A Delsarte–Yudin test of the harmonic frame {0, 1, 3, 7, 10, 15} modulo 21 as a ground state of 1/r⁴ on ℂP⁵

N = 21 pure states of a system with 6 levels act as classical particles. Unit vectors x and y have the distance r = √(1 − |⟨x,y⟩|²). The energy E sums 1/r⁴ over all 210 pairs, and E₀ is its minimum. The candidate is the states with amplitudes ω^(ja)/√6, where ω = exp(2πi/21), a runs over 0, 1, 3, 7, 10, 15, and j = 0, …, 20.

Bounds are rounded outwards (lower ones down, upper ones up). Unlike other decimals, differences from a bound (also as percentages) use its printed value, and shares of the slack are rounded so that they add up.

Among the a, the differences 1, 2, …, 10 modulo 21 occur 1, 1, 2, 1, 1, 2, 3, 1, 2, 1 times. So |Σ ω^(ja)|² = 2, 2, 8, 2, 2, 8, 9, 2, 8, 2 for j = 1, …, 10, and dividing by 36 gives the squared overlaps.

With t = |⟨x,y⟩|², a pair has f(t) = 1/(1 − t)². The zonal polynomials of ℂP⁵ are P₁ = (6t − 1)/5, P₂ = (28t² − 14t + 1)/15, P₃ = (120t³ − 108t² + 24t − 1)/35, P₄ = (495t⁴ − 660t³ + 270t² − 36t + 1)/70, P₅ = (2002t⁵ − 3575t⁴ + 2200t³ − 550t² + 50t − 1)/126, … Decimals are calculated from unrounded values, and then rounded.
t | partners n | f | P₁ | P₂ | P₃ | P₄ | P₅
1/18 | 12 | 324/289 | −2/15 | 5/243 | 1/1701 | −3209/816480 | 0.0033689
2/9 | 6 | 81/49 | 1/15 | −59/1215 | 11/1215 | 31/7290 | −4555/1062882
1/4 | 2 | 16/9 | 1/10 | −1/20 | 1/280 | 127/17920 | −29/7168
So E/N = ½ Σ n f = 1715923/127449. The candidate's structure factors S_k = 1 + Σ n P_k are S₁ = 0, S₂ = 77/90, S₃ = 577/540, S₄ = 20581/20736, S₅ = 1.0066, so it's a 1-design. Any configuration's S_k are sums of squares, and for h = Σ c_k P_k,
2E/N = 21c₀ − h(1) + Σ n (f − h) + Σ_(k≥1) c_k S_k.
A bound needs h ≤ f and c₁, c₂, … ≥ 0.

Interpolating f at its own 1/18, 1/18, 2/9, 2/9, 1/4, 1/4 gives Newton coefficients 324/289, 11664/4913, 4.90569, 8.69007, 14.8814, 24.2348, and h = 1.63695 + 5.13808 P₁ + 8.75928 P₂ + 9.08225 P₃ + 5.4636 P₄ + 1.52527 P₅. It proves E₀/N ≥ 1.38, and misses the candidate by (c₂S₂ + c₃S₃ + c₄S₄ + c₅S₅)/2 ≈ 12.1.

With S₁ = 0 the 20 partners have the mean t = 1/8, so Jensen's inequality suggests a tangent there. At t = 1/8, f = 64/49 and f′ = 1024/343, so the tangent is h = 1472/1029 + (2560/1029) P₁. The slack f − h = (64/343)(t − 1/8)²(23 − 16t)/(1 − t)² is nonnegative on [0, 1). Hence E₀/N ≥ (21c₀ − h(1))/2 = (21 × 1472/1029 − 192/49)/2, and
13.061 ≤ E₀/N ≤ 13.464.

These bounds differ by 0.403, which is 13% of the 3.20 saved over random positions. Of the slack, 33.2% comes from t = 1/18, 42.3% from t = 2/9 and 24.5% from t = 1/4. The candidate is not a ground state: numerical descent reaches a verified E/N ≤ 13.063, which is below the candidate's E/N by 0.401, or over 99% of the gap. So 13.061 ≤ E₀/N ≤ 13.063.